Raising a lower bound with cutting planes, one fixed square at a time: 5 electrons in 4 orbitals of OF at 1.14 Å

OF, with its nuclei 1.14 Å apart along z. We keep 5 electrons in 4 atom-centred combinations of ROHF/cc-pVTZ orbitals of the doublet, and freeze the other 12. They are 1 = sp(O→F), 2 = sp(F→O), 3 = p(O), 4 = p(F).

Let a_p and b_p remove an up and a down electron from orbital p, and E_pq = a_p†a_q + b_p†b_q. Then H = Σ h_pq E_pq + ½ Σ (pq|rs) (E_pq E_rs − δ_qr E_ps) is defined by these rounded integrals, with h_pq = h_qp and (pq|rs) = (qp|rs) = (rs|pq). Any others are set to zero. That can drop small repulsion integrals, apart from their mean field, which we add to h. With that and the rounding, this H is only a model of the active space. Energies are in millihartree.
h11 = −3320, h22 = −4105, h33 = −2827, h44 = −3492, h12 = −814, h34 = −180
(11|11) = 1030, (11|22) = 657, (11|33) = 812, (11|44) = 504, (22|22) = 1215, (22|33) = 496, (22|44) = 917, (33|33) = 843, (33|44) = 415, (44|44) = 930
(12|12) = 24, (13|13) = 70, (14|14) = 5, (23|23) = 3, (24|24) = 87, (34|34) = 4
(11|12) = 50, (11|34) = 8, (22|12) = 40, (22|34) = 10, (33|12) = 15, (33|34) = −4, (44|12) = 9
(12|34) = 7, (13|14) = 10, (13|23) = 4, (13|24) = 19, (14|23) = 3, (14|24) = 6, (23|24) = 9

E₀ is the lowest energy of this finite-basis H for 5 electrons with total spin 1/2. ⟨H⟩ is linear in the moments γ_pq = ⟨E_pq⟩ and Γ(pq|rs) = ⟨E_pq E_rs⟩ − δ_qr γ_ps, the spin-free one- and two-electron reduced density matrices (RDMs). As H is real, we can take the state to be real, with γ_pq = γ_qp and Γ(pq|rs) = Γ(rs|pq) = Γ(qp|sr). Minimizing ⟨H⟩ over all values of the moments that meet a chosen set of necessary conditions is a semidefinite program, and gives a lower bound (the variational 2-RDM method, or bootstrap).

Our operators are the excitations E_pq, the triplet excitations M_pq = √6 b_p†a_q, the singlet pairs S_pq = b_q a_p + b_p a_q, the triplet pairs T_pq = √6 a_q a_p, the hole pairs S† and T†, and c_p = √2 a_p and c†. The square roots only clear fractions. Averaging a state over all directions of its spin leaves γ and Γ unchanged, so we always do so, for trial states too. Then γ and Γ determine the averages of our operators' products. Normal ordering gives
⟨E_pq†E_rs⟩ = δ_pr γ_qs + Γ(qp|rs)
⟨M_pq†M_rs⟩ = 3δ_pr γ_qs − Γ(qp|rs) − 2Γ(qs|rp)
⟨S_pq†S_rs⟩ = Γ(pr|qs) + Γ(ps|qr)
⟨T_pq†T_rs⟩ = Γ(pr|qs) − Γ(ps|qr)
For holes, add 2δ_pq w_rs + 2δ_rs w_pq − δ_ps w_rq − δ_rq w_ps to each Γ(pq|rs), where w = δ − γ.

The N-representability conditions that we impose are:
- Sum rules, two for the number of electrons and one for the total spin: Σ γ_pp = 5, Σ_r Γ(pq|rr) = 4γ_pq and Σ Γ(pq|qp) = −4.
- Box bounds: 0 ≤ γ_pp ≤ 2, 0 ≤ Γ(pp|qq) ≤ 4, and any other γ is within ±1 and Γ within ±2.
- ⟨A†A⟩ ≥ 0 for each single operator A above.
- The square O†O has ⟨O†O⟩ ≥ 0 for every real combination O of the operators in a chosen basis, so that their moment matrix ⟨A†B⟩ is positive semidefinite. It has a block for each type of operator, and the constant 1 counts as type E. Complete blocks give the P (S, T), Q (S†, T†) and G (E, M) conditions.

This H is small enough to diagonalize, so we do that first. To make a trial state, we take the main kets of the exact lowest state, and optimize and round their amplitudes. This trial state, which we don't normalize, gives an upper bound. In its kets, pq creates the singlet pair a_p†b_q† + a_q†b_p†, pp creates a_p†b_p†, and a lone p creates a_p†.
ψ = 50|12 44 3⟩ + 49|22 44 3⟩ + 36|11 44 3⟩ − 27|22 33 4⟩ − 20|12 33 4⟩ − 11|11 33 4⟩ + 2|13 44 2⟩ − |11 22 3⟩
Its energy is U ≈ −12141.667, and its correlation energy, counted from the determinant of its most occupied natural orbitals, is 30. The orbitals hold 0.83, 1.17, 1.16 and 1.84 electrons. By the gap we mean U minus the lower bound, and by a gain or loss a rise or fall of the lower bound. We also solve with complete blocks beforehand, and use that bound and E₀ to judge our progress and decide when to stop.

We start with the operators that act only within orbitals {1, 2} or {3, 4}:
Complete blocks: c, c†
Block E: 1, E11, E12, E21, E22, E33, E34, E43, E44
Block M: M11, M12, M21, M22, M33, M34, M43, M44
Block S: all but S13, S14, S23 and S24
Block S†: all but S13†, S14†, S23† and S24†
Block T: T12, T34
Block T†: T12†, T34†
The bound is then −12148.58.

Instead of enlarging the basis, we now add cutting planes: single conditions ⟨O†O⟩ ≥ 0, in which O has up to 4 terms with fixed coefficients. The most violated cut on a few operators is the lowest eigenvector of their moment matrix at the minimizer. We also try 1 − θ times that matrix plus θ times the trial state's, which favours an O that nearly annihilates ψ. The eigenvectors are scaled and rounded to integers.

If the square averages to −v at the minimizer and to s in ψ, then moving the minimizer a fraction v/(v + s) of the way to ψ satisfies the cut. So its gain has the ceiling gap × v/(v + s). At each step we search all the operators, in the basis or not, for small sets that give a violated cut, and shortlist up to ten by cheap estimates that use ψ. We make their cuts for θ = 0, 0.5, 0.8 and 0.95, and discard any that the minimizer satisfies. We try the rest by solving again, and keep the best. Those that we show or work through are picked afterwards: the winner, and a random sample that favours cuts from the same set. Choices are made before rounding, and ties or very near ties are broken arbitrarily. Gains, losses and computed bounds follow from the rounded gaps, so a very small gain or loss shows as zero. Moments, matrix entries, weights and other diagnostics are each rounded from unrounded values, so they can disagree in the last digits, or show as zero when small. Numbers are computed in floating point unless they are called proved. Proved bounds are rounded outwards, and the windows between them come from the printed numbers, as do percentages. By the minimizer we mean the optimal moments, taken near their analytic centre if they aren't unique.

The dual solution is a certificate: it writes ⟨H⟩ as the bound plus nonnegative terms, such as weighted squares. A term's slack is its value in ψ, so the slacks add up to the gap and show where the bound, or ψ, falls short. In a tight certificate, an operator's square can therefore have a large weight only if the operator nearly annihilates ψ. A certificate's split into squares isn't unique, so squares that we quote in different places can come from different splits.

Step 1. The gap is 6.91. We try 14 cuts, and show 5.
The minimizer has Γ(13|32) = −0.48 (−0.56 in ψ; coefficient 8 in ⟨H⟩, counting every term with this moment) and Γ(13|31) = −0.56 (−0.50 in ψ; coefficient 70 in ⟨H⟩). For A = S13, B = S23, C = S14 and D = S24,
⟨A†A⟩ = Γ(11|33) + Γ(13|31) = 0.36
⟨A†B⟩ = Γ(12|33) + Γ(13|32) = 0.64, ⟨B†B⟩ = Γ(22|33) + Γ(23|32) = 0.80
⟨A†C⟩ = Γ(11|34) + Γ(13|41) = 0.14, ⟨B†C⟩ = Γ(12|43) + Γ(13|42) = 0.20, ⟨C†C⟩ = Γ(11|44) + Γ(14|41) = 0.79
⟨A†D⟩ = Γ(12|34) + Γ(14|32) = 0.06, ⟨B†D⟩ = Γ(22|34) + Γ(23|42) = 0.23, ⟨C†D⟩ = Γ(12|44) + Γ(14|42) = 0.90, ⟨D†D⟩ = Γ(22|44) + Γ(24|42) = 1.04
In ψ, these entries are 0.439; 0.556, 0.725; 0.141, 0.209, 0.78; 0.146, 0.221, 0.895, 1.06.
θ | O | ⟨O†O⟩ | in ψ | ceiling | gain
0 | 3A − 2B − C + D | −1.8 | 0.21 | 6.2 | 1.39
0.8 | 4A − 3B − C + D | −3.2 | 0.22 | 6.5 | 1.35
0.8 | 4 E31 − 3 E32 | −2.2 | 0.15 | 6.5 | 1.13
0.95 | 5 M23 + 4 M13 − M14 − M24 | −4.2 | 1.1 | 5.5 | 1.11
0 | 3 S13 − 2 S23 | −1.2 | 0.18 | 6.0 | 1.31
We keep the square of 3 S13 − 2 S23 − S14 + S24. The operator S24 − 1.2 S14 takes an electron from the antibonding combination of sp(F→O) and sp(O→F), φ2 − 1.2φ1 (where φ_p is orbital p), which holds only 0.016 electrons. So its square averages to only 0.032 in ψ, against 1.1 for S24 alone.

Step 2. The gap is 5.52. We try 21 cuts, and show 6.
Slack in each block or other part of the certificate, leaving out any that rounds to zero: single operators 0.2, E 1.4, M 2.5, S 0.2, cuts 0.2, S† 0.8, T† 0.2.
The minimizer has Γ(24|42) = −1.073 (−1.057 in ψ; coefficient 87 in ⟨H⟩) and Γ(22|44) = 2.105 (2.115 in ψ). For A = S24† and B = S23†,
⟨A†A⟩ = 2 − γ22 − γ44 + Γ(22|44) + Γ(24|42) = 0.0281
⟨A†B⟩ = −γ34 + Γ(22|34) + Γ(23|42) = −0.134, ⟨B†B⟩ = 2 − γ22 − γ33 + Γ(22|33) + Γ(23|32) = 0.453
In ψ, these entries are 0.051; −0.141, 0.394.
θ | O | ⟨O†O⟩ | in ψ | ceiling | gain
0 | 7A + 2B | −0.56 | 0.13 | 4.5 | 0.89
0.5 | 3A + B | −0.10 | 0.007 | 5.2 | 1.21
0.95 | 11A + 4B | −1.1 | 0.07 | 5.2 | 1.05
0.8 | 3 M41 − 2 M42 | −0.18 | 0.033 | 4.7 | 0.23
0.8 | 3 S24† + 2 S23† + S13† | −0.21 | 0.007 | 5.3 | 1.58
0.8 | 3 S24† + 2 S14† | −0.20 | 0.008 | 5.3 | 0.24
We keep the square of 3 S24† + 2 S23† + S13†. The operator S13† + 1.2 S23† puts an electron into the bonding combination of sp(O→F) and sp(F→O), φ1 + 1.2φ2, which already holds 1.98 electrons. So its square averages to only 0.018 in ψ, against 0.44 for S13† alone.

Step 3. The gap is 3.94. We try 18 cuts, and show 6.
Terms with most slack, taking at most one from each block: the square of M22 + 0.87 M12 + 0.75 M43 − 0.58 M21 + … with weight 53 has 1.0; the square of S44† + 0.55 S34† + 0.46 S33† + 0.14 S22† + … with weight 107 has 0.6; the square of E22 + 0.52 E44 − 0.48 E21 − 1.91 + … with weight 681 has 0.5.
The minimizer has Γ(13|31) = −0.529 (−0.495 in ψ; coefficient 70 in ⟨H⟩). For A = S13 and B = S23,
⟨A†A⟩ = Γ(11|33) + Γ(13|31) = 0.3980
⟨A†B⟩ = Γ(12|33) + Γ(13|32) = 0.5559, ⟨B†B⟩ = Γ(22|33) + Γ(23|32) = 0.763
In ψ, these entries are 0.4387; 0.5559, 0.725.
θ | O | ⟨O†O⟩ | in ψ | ceiling | gain
0 | 7A − 5B | −0.34 | 0.71 | 1.28 | 0.17
0.5 | 4A − 3B | −0.11 | 0.20 | 1.40 | 0.16
0 | 13 E31 + 9 E41 − 7 E32 − E24 | −1.3 | 1.1 | 2.13 | 0.23
0 | 13 M42 − 12 M41 + 3 M32 + M14 | −4.7 | 2.3 | 2.65 | 0.18
0.8 | 3 S24† + 2 S14† | −0.11 | 0.008 | 3.7 | 0.20
0.5 | 3 S24† + S23† | −0.024 | 0.0072 | 3.0 | 0.18
We keep the square of 13 E31 + 9 E41 − 7 E32 − E24. The operator E32 − 1.2 E31 takes an electron from the antibonding combination of sp(F→O) and sp(O→F), φ2 − 1.2φ1, which holds only 0.016 electrons. So its square averages to only 0.012 in ψ, against 0.50 for E32 alone.

Step 4. The gap is 3.71. We try 13 cuts, and show 7.
Slack by part: single operators 0.19, E 0.84, cuts 0.45, M 1.29, S 0.19, S† 0.56, T† 0.19.
The minimizer has Γ(12|44) = 1.779 (1.790 in ψ; coefficient 18 in ⟨H⟩) and Γ(13|14) = −0.025 (−0.003 in ψ; coefficient 20 in ⟨H⟩). For A = M41, B = M42 and C = M13,
⟨A†A⟩ = 3γ11 − 2Γ(11|44) − Γ(14|41) = 0.1459
⟨A†B⟩ = 3γ12 − 2Γ(12|44) − Γ(14|42) = 0.2354, ⟨B†B⟩ = 3γ22 − 2Γ(22|44) − Γ(24|42) = 0.346
⟨A†C⟩ = −3Γ(13|14) = 0.076, ⟨B†C⟩ = −Γ(13|24) − 2Γ(14|23) = −0.066, ⟨C†C⟩ = 3γ33 − 2Γ(11|33) − Γ(13|31) = 2.16
In ψ, these entries are 0.1545; 0.2245, 0.334; 0.008, −0.006, 2.11.
θ | O | ⟨O†O⟩ | in ψ | ceiling | gain
0 | 13A − 9B − C | −3.4 | 2.4 | 2.17 | 0.13
0.5 | 21A − 14B − C | −9.1 | 3.2 | 2.74 | 0.17
0.8 | 34A − 23B − C | −23 | 5.5 | 3.0 | 0.16
0.95 | 3A − 2B | −0.13 | 0.033 | 3.0 | 0.09
0.5 | 19 M42 − 18 M41 + 4 M32 + M13 | −12 | 2.6 | 3.0 | 0.22
0.8 | 33 M41 − 22 M42 − M14 | −21 | 4.0 | 3.1 | 0.15
0.5 | 3 S24† + 2 S14† | −0.12 | 0.008 | 3.5 | 0.13
We keep the square of 19 M42 − 18 M41 + 4 M32 + M13. The operator M32 + 2.3 M42 puts an electron into the combination of orbitals φ3 + 2.3φ4, which already holds 1.99 electrons. So its square averages to only 0.055 in ψ, against 1.4 for M32 alone.

Step 5. The gap is 3.49. We try 21 cuts, and show 5.
The minimizer has Γ(12|43) = 0.411 (0.402 in ψ; coefficient 14 in ⟨H⟩) and Γ(14|41) = −0.785 (−0.780 in ψ; coefficient 5 in ⟨H⟩). For A = S14† and B = S23†,
⟨A†A⟩ = 2 − γ11 − γ44 + Γ(11|44) + Γ(14|41) = 0.10986
⟨A†B⟩ = Γ(12|43) + Γ(13|42) = 0.22234, ⟨B†B⟩ = 2 − γ22 − γ33 + Γ(22|33) + Γ(23|32) = 0.4375
In ψ, these entries are 0.111166; 0.20914, 0.39386.
θ | O | ⟨O†O⟩ | in ψ | ceiling | gain
0 | 2A − B | −0.012 | 0.0020 | 3.0 | 0.09
0.5 | 17A − 9B | −0.85 | 0.033 | 3.4 | 0.08
0.8 | 15A − 8B | −0.64 | 0.026 | 3.4 | 0.08
0.8 | 7 E42 + 3 E31 − 3 E41 | −0.29 | 0.020 | 3.3 | 0.06
0 | 6 S14† − 4 S23† − 3 S24† | −0.19 | 0.027 | 3.1 | 0.16
We keep the square of 6 S14† − 4 S23† − 3 S24†. The operator S24† + 0.4 S23† puts an electron into the combination of orbitals φ4 + 0.4φ3, which already holds 1.99 electrons. So its square averages to only 0.0012 in ψ, against 0.051 for S24† alone.

Step 6. The gap is 3.33. We try 18 cuts, and show 8.
The minimizer has Γ(13|31) = −0.53 (−0.50 in ψ; coefficient 70 in ⟨H⟩). For A = E31, B = E42 and C = E32,
⟨A†A⟩ = γ11 + Γ(13|31) = 0.3009
⟨A†B⟩ = Γ(13|42) = −0.18984, ⟨B†B⟩ = γ22 + Γ(24|42) = 0.113
⟨A†C⟩ = γ12 + Γ(13|32) = 0.4044, ⟨B†C⟩ = Γ(23|42) = −0.242, ⟨C†C⟩ = γ22 + Γ(23|32) = 0.54
In ψ, these entries are 0.33606; −0.193186, 0.111363; 0.40626, −0.23267, 0.50276.
θ | O | ⟨O†O⟩ | in ψ | ceiling | gain
0 | 5A + 4B − 2C | −0.32 | 0.064 | 2.78 | 0.24
0.5 | 3A + 3B − C | −0.13 | 0.011 | 3.1 | 0.22
0.8 | 8B + 6A − C | −0.60 | 0.030 | 3.2 | 0.21
0.95 | 10B + 7A − C | −0.82 | 0.026 | 3.2 | 0.19
0.95 | 40 M42 − 30 M41 + 10 M32 + M14 | −9.4 | 0.57 | 3.1 | 0.07
0.95 | 4 S13 − 3 S23 | −0.087 | 0.20 | 1.01 | 0.08
0.5 | 14 S24† + 5 S23† | −0.25 | 0.11 | 2.31 | 0.04
0.5 | 7 T14† − 4 T23† | −0.69 | 0.007 | 3.3 | 0.17
We keep the square of 5 E31 + 4 E42 − 2 E32. To see why E31 and E32 go together, note that E31|12 44 3⟩ = E32|22 44 3⟩ and E31|13 44 2⟩ = −2 E32|22 44 3⟩. In ψ, |12 44 3⟩, |13 44 2⟩ and |22 44 3⟩ have amplitudes 50, 2 and 49, so they cancel in E31 − 0.94 E32. Its square averages to 0.017 in ψ, against 0.34 for E31 alone.

Step 7. The gap is 3.09. We try 14 cuts, and show 8.
The minimizer has Γ(11|44) = 1.573 (1.560 in ψ) and Γ(14|24) = 0.034 (0.010 in ψ; coefficient 12 in ⟨H⟩). For A = M42, B = M41, C = M32 and D = M14,
⟨A†A⟩ = 3γ22 − 2Γ(22|44) − Γ(24|42) = 0.3294
⟨A†B⟩ = 3γ12 − 2Γ(12|44) − Γ(14|42) = 0.2198, ⟨B†B⟩ = 3γ11 − 2Γ(11|44) − Γ(14|41) = 0.145
⟨A†C⟩ = −2Γ(22|34) − Γ(23|42) = −0.662, ⟨B†C⟩ = −2Γ(12|34) − Γ(14|32) = −0.427, ⟨C†C⟩ = 3γ22 − 2Γ(22|33) − Γ(23|32) = 1.355
⟨A†D⟩ = −3Γ(14|24) = −0.101, ⟨B†D⟩ = −3Γ(14|14) = 0.102, ⟨C†D⟩ = −2Γ(13|24) − Γ(14|23) = 0.00, ⟨D†D⟩ = 3γ44 − 2Γ(11|44) − Γ(14|41) = 3.17
In ψ, these entries are 0.3341; 0.2245, 0.1545; −0.6744, −0.4455, 1.39; −0.029, 0.029, −0.006, 3.17.
θ | O | ⟨O†O⟩ | in ψ | ceiling | gain
0 | 14A − 13B + 3C + D | −3.4 | 2.1 | 1.91 | 0.20
0.5 | 22A − 18B + 5C + D | −7.5 | 1.3 | 2.63 | 0.35
0.8 | 34A − 27B + 8C + D | −15 | 0.7 | 3.0 | 0.38
0.95 | 40A − 31B + 10C + D | −19 | 0.9 | 3.0 | 0.38
0.8 | 33 M41 − 22 M42 − M14 | −10 | 4.0 | 2.21 | 0.16
0.5 | 4 M42 − 3 M41 + M32 | −0.078 | 0.016 | 2.56 | 0.06
0.8 | 13 T14† + 10 T24† + 3 T13† | −1.6 | <0.01 | 3.1 | 0.03
0.8 | 12 T24† + 8 T23† + 3 T13† | −0.69 | 0.013 | 3.0 | 0.11
We keep the square of 34 M42 − 27 M41 + 8 M32 + M14. Note that M42|22 33 4⟩ = M32|22 44 3⟩. These kets have amplitudes −27 and 49 in ψ, so they cancel in M42 + 0.55 M32. Its square averages to 0.013 in ψ, against 0.33 for M42 alone.

Step 8. The gap is 2.710. We try 12 cuts, and show 6.
Terms with most slack: the square of M22 − 0.7 M21 + 0.47 M12 + 0.42 M43 + … with weight 104 has 0.8; the square of E22 − 0.58 E21 + 0.48 E44 − 1.73 + … with weight 684 has 0.27; the square of E31 + 0.69 E41 − 0.54 E32 − 0.08 E24 with weight 37 has 0.25.
The minimizer has γ11 = 0.828 (0.831 in ψ) and Γ(14|41) = −0.771 (−0.780 in ψ; coefficient 5 in ⟨H⟩). For A = M41, B = M31, C = M23 and D = M24,
⟨A†A⟩ = 3γ11 − 2Γ(11|44) − Γ(14|41) = 0.1536
⟨A†B⟩ = −2Γ(11|34) − Γ(13|41) = −0.41957, ⟨B†B⟩ = 3γ11 − 2Γ(11|33) − Γ(13|31) = 1.1512
⟨A†C⟩ = −2Γ(13|24) − Γ(14|23) = −0.045, ⟨B†C⟩ = −3Γ(13|23) = −0.04, ⟨C†C⟩ = 3γ33 − 2Γ(22|33) − Γ(23|32) = 1.33
⟨A†D⟩ = −3Γ(14|24) = −0.061, ⟨B†D⟩ = −Γ(13|24) − 2Γ(14|23) = −0.045, ⟨C†D⟩ = 3γ34 − 2Γ(22|34) − Γ(23|42) = 0.42, ⟨D†D⟩ = 3γ44 − 2Γ(22|44) − Γ(24|42) = 2.33
In ψ, these entries are 0.1545; −0.41237, 1.1216; −0.006, 0, 1.37; −0.029, −0.006, 0.41, 2.34.
θ | O | ⟨O†O⟩ | in ψ | ceiling | gain
0 | 30A + 11B + C + D | −3.1 | 4.9 | 1.05 | 0.072
0.5 | 40A + 15B + C + D | −5.2 | 6.3 | 1.23 | 0.080
0.8 | 40A + 15B + D | −2.6 | 4.6 | 0.98 | 0.023
0 | 19 M41 + 7 M31 + M23 | −0.68 | 2.2 | 0.64 | 0.030
0.5 | 3 S24† − 2 S13† − 2 S14† | −0.043 | 0.061 | 1.12 | 0.035
0.8 | 3 T24† + 2 T14† | −0.037 | 0.025 | 1.62 | 0.004
We keep the square of 40 M41 + 15 M31 + M23 + M24. Note that M41|12 33 4⟩ = M31|12 44 3⟩. These kets have amplitudes −20 and 50 in ψ, so they cancel in M41 + 0.4 M31. Its square averages to 0.0041 in ψ, against 0.15 for M41 alone.

Step 9. The gap is 2.630. We try 13 cuts, and show 5.
The minimizer has Γ(14|42) = −0.880 (−0.895 in ψ; coefficient 12 in ⟨H⟩) and Γ(23|42) = −0.243 (−0.233 in ψ; coefficient 18 in ⟨H⟩). For A = S24†, B = S14† and C = S23†,
⟨A†A⟩ = 2 − γ22 − γ44 + Γ(22|44) + Γ(24|42) = 0.05137
⟨A†B⟩ = −γ12 + Γ(12|44) + Γ(14|42) = −0.07372, ⟨B†B⟩ = 2 − γ11 − γ44 + Γ(11|44) + Γ(14|41) = 0.121626
⟨A†C⟩ = −γ34 + Γ(22|34) + Γ(23|42) = −0.14572, ⟨B†C⟩ = Γ(12|43) + Γ(13|42) = 0.223214, ⟨C†C⟩ = 2 − γ22 − γ33 + Γ(22|33) + Γ(23|32) = 0.4198
In ψ, these entries are 0.0513; −0.07483, 0.11117; −0.141394, 0.20914, 0.39386.
θ | O | ⟨O†O⟩ | in ψ | ceiling | gain
0 | 4A − 3B + 3C | −0.051 | 0.0040 | 2.44 | 0.031
0.8 | 12A − 11B + 10C | −0.52 | 0.035 | 2.46 | 0.033
0.95 | 14B − 11C − 10A | −0.40 | 0.007 | 2.58 | 0.023
0 | 9 T14† + 8 T24† + 2 T13† | −1.9 | 0.09 | 2.51 | 0.028
0.5 | 3 T24† + 2 T14† | −0.11 | 0.025 | 2.14 | 0.014
We keep the square of 12 S24† − 11 S14† + 10 S23†. Note that S14†|22 33 4⟩ = −S23†|12 44 3⟩. These kets have amplitudes −27 and 50 in ψ, so they cancel in S14† − 0.54 S23†. Its square averages to 0.0001 in ψ, against 0.11 for S14† alone.

Step 10. The gap is 2.597. We try 12 cuts, and show 6.
The minimizer has Γ(13|31) = −0.53 (−0.50 in ψ; coefficient 70 in ⟨H⟩). For A = E31, B = E41, C = E32 and D = E13,
⟨A†A⟩ = γ11 + Γ(13|31) = 0.29920
⟨A†B⟩ = Γ(13|41) = −0.12013, ⟨B†B⟩ = γ11 + Γ(14|41) = 0.05341
⟨A†C⟩ = γ12 + Γ(13|32) = 0.39614, ⟨B†C⟩ = Γ(14|32) = −0.15087, ⟨C†C⟩ = γ22 + Γ(23|32) = 0.5389
⟨A†D⟩ = Γ(13|13) = −0.0153, ⟨B†D⟩ = Γ(13|14) = −0.0175, ⟨C†D⟩ = Γ(13|23) = 0.0132, ⟨D†D⟩ = γ33 + Γ(13|31) = 0.63
In ψ, these entries are 0.33606; −0.12958, 0.05150; 0.40626, −0.15282, 0.5028; 0, −0.003, 0, 0.67.
θ | O | ⟨O†O⟩ | in ψ | ceiling | gain
0 | 16A + 13B − 8C + D | −0.42 | 1.4 | 0.60 | 0.043
0.5 | 25A + 25B − 12C + D | −0.67 | 1.1 | 0.98 | 0.009
0.8 | 14 S23† + 13 S13† | −0.013 | 1.7 | 0.020 | 0.000
0.95 | 3 S24† − S13† | −0.013 | 0.029 | 0.80 | 0.006
0 | 7 T24† + 5 T23† + 2 T13† | −0.16 | 0.004 | 2.53 | 0.027
0.95 | 16 T14† − 9 T23† | −0.43 | 0.005 | 2.57 | 0.004
We keep the square of 16 E31 + 13 E41 − 8 E32 + E13.

Step 11. The gap is 2.554. We try 11 cuts, and show 7.
Slack by part: E 0.27, cuts 0.78, M 0.82, S 0.14, S† 0.21, T† 0.33.
The minimizer has Γ(23|32) = −0.633 (−0.666 in ψ; coefficient 3 in ⟨H⟩) and Γ(12|43) = 0.410 (0.402 in ψ; coefficient 14 in ⟨H⟩). For A = T14†, B = T23† and C = T24†,
⟨A†A⟩ = 6 − 3γ11 − 3γ44 + Γ(11|44) − Γ(14|41) = 0.33984
⟨A†B⟩ = Γ(12|43) − Γ(13|42) = 0.5947, ⟨B†B⟩ = 6 − 3γ22 − 3γ33 + Γ(22|33) − Γ(23|32) = 1.0297
⟨A†C⟩ = −3γ12 + Γ(12|44) − Γ(14|42) = −0.2236, ⟨B†C⟩ = −3γ34 + Γ(22|34) − Γ(23|42) = −0.3923, ⟨C†C⟩ = 6 − 3γ22 − 3γ44 + Γ(22|44) − Γ(24|42) = 0.152
In ψ, these entries are 0.3335; 0.59551, 1.0634; −0.2245, −0.40055, 0.1539.
θ | O | ⟨O†O⟩ | in ψ | ceiling | gain
0 | 11A − 8B − 4C | −0.64 | 0.18 | 1.99 | 0.006
0.5 | 12A − 8B − 3C | −0.71 | 0.066 | 2.34 | 0.009
0.8 | 10A − 6B − C | −0.39 | 0.009 | 2.50 | 0.013
0.95 | 16A − 9B | −0.87 | 0.005 | 2.54 | 0.016
0 | 18 S13† + 17 S23† | −1.6 | 4.6 | 0.66 | 0.020
0 | 6 S13† − 5 S24† + 4 S23† | −0.28 | 0.60 | 0.81 | 0.026
0.95 | 3 S24† − S13† | −0.018 | 0.029 | 0.98 | 0.012
We keep the square of 6 S13† − 5 S24† + 4 S23†. Note that S23†|12 44 3⟩ = −S13†|22 44 3⟩ and S23†|13 44 2⟩ = −S13†|22 44 3⟩. In ψ, |12 44 3⟩, |13 44 2⟩ and |22 44 3⟩ have amplitudes 50, 2 and 49, so they cancel in S23† + 1.1 S13†. Its square averages to 0.021 in ψ, against 0.39 for S23† alone.

Step 12, showing only what we keep:
step | gap | θ | O | ⟨O†O⟩ | in ψ | ceiling | gain
12 | 2.528 | 0 | 7 T24† + 5 T23† + 2 T13† | −0.21 | 0.004 | 2.48 | 0.104

With 12 cuts, the bound is −12144.091 and the gap is 2.424. We stop here, because our limited search finds no candidate that gains much, though a wider one might. These are the cuts' weights in the final certificate, and what each is now worth:
step | gain when added | weight now | loss if removed now
1 | 1.39 | 0 | 0.000
2 | 1.58 | 14 | 1.69
3 | 0.23 | 0 | 0.000
4 | 0.22 | 0.080 | 0.134
5 | 0.16 | 2.1 | 0.190
6 | 0.24 | 2.9 | 0.82
7 | 0.38 | 0.061 | 0.497
8 | 0.080 | 0 | 0.000
9 | 0.033 | 0.28 | 0.111
10 | 0.043 | 0.041 | 0.011
11 | 0.026 | 0.41 | 0.121
12 | 0.104 | 0.77 | 0.104
Putting the cuts' terms into the basis instead (25 more operators), so that the solver can choose the coefficients, leaves a gap of 2.036.

Completing every block, which gives all of P, Q and G, would leave a gap of 1.914. Adding the T1 and T2 conditions as well, ⟨O†O + OO†⟩ ≥ 0 for every cubic O, would leave 0.305.

The sum-of-squares certificate for the conditions that we chose, rounded to rational numbers and verified in exact arithmetic, proves E₀ ≥ −12144.091.

With the trial state, we have proved −12144.091 ≤ E₀ ≤ −12141.666, a window of 2.425, or 8.1% of ψ's correlation energy. Our earlier diagonalization gave E₀ ≈ −12141.892, so the lower bound is off by 2.199 and the upper by 0.226.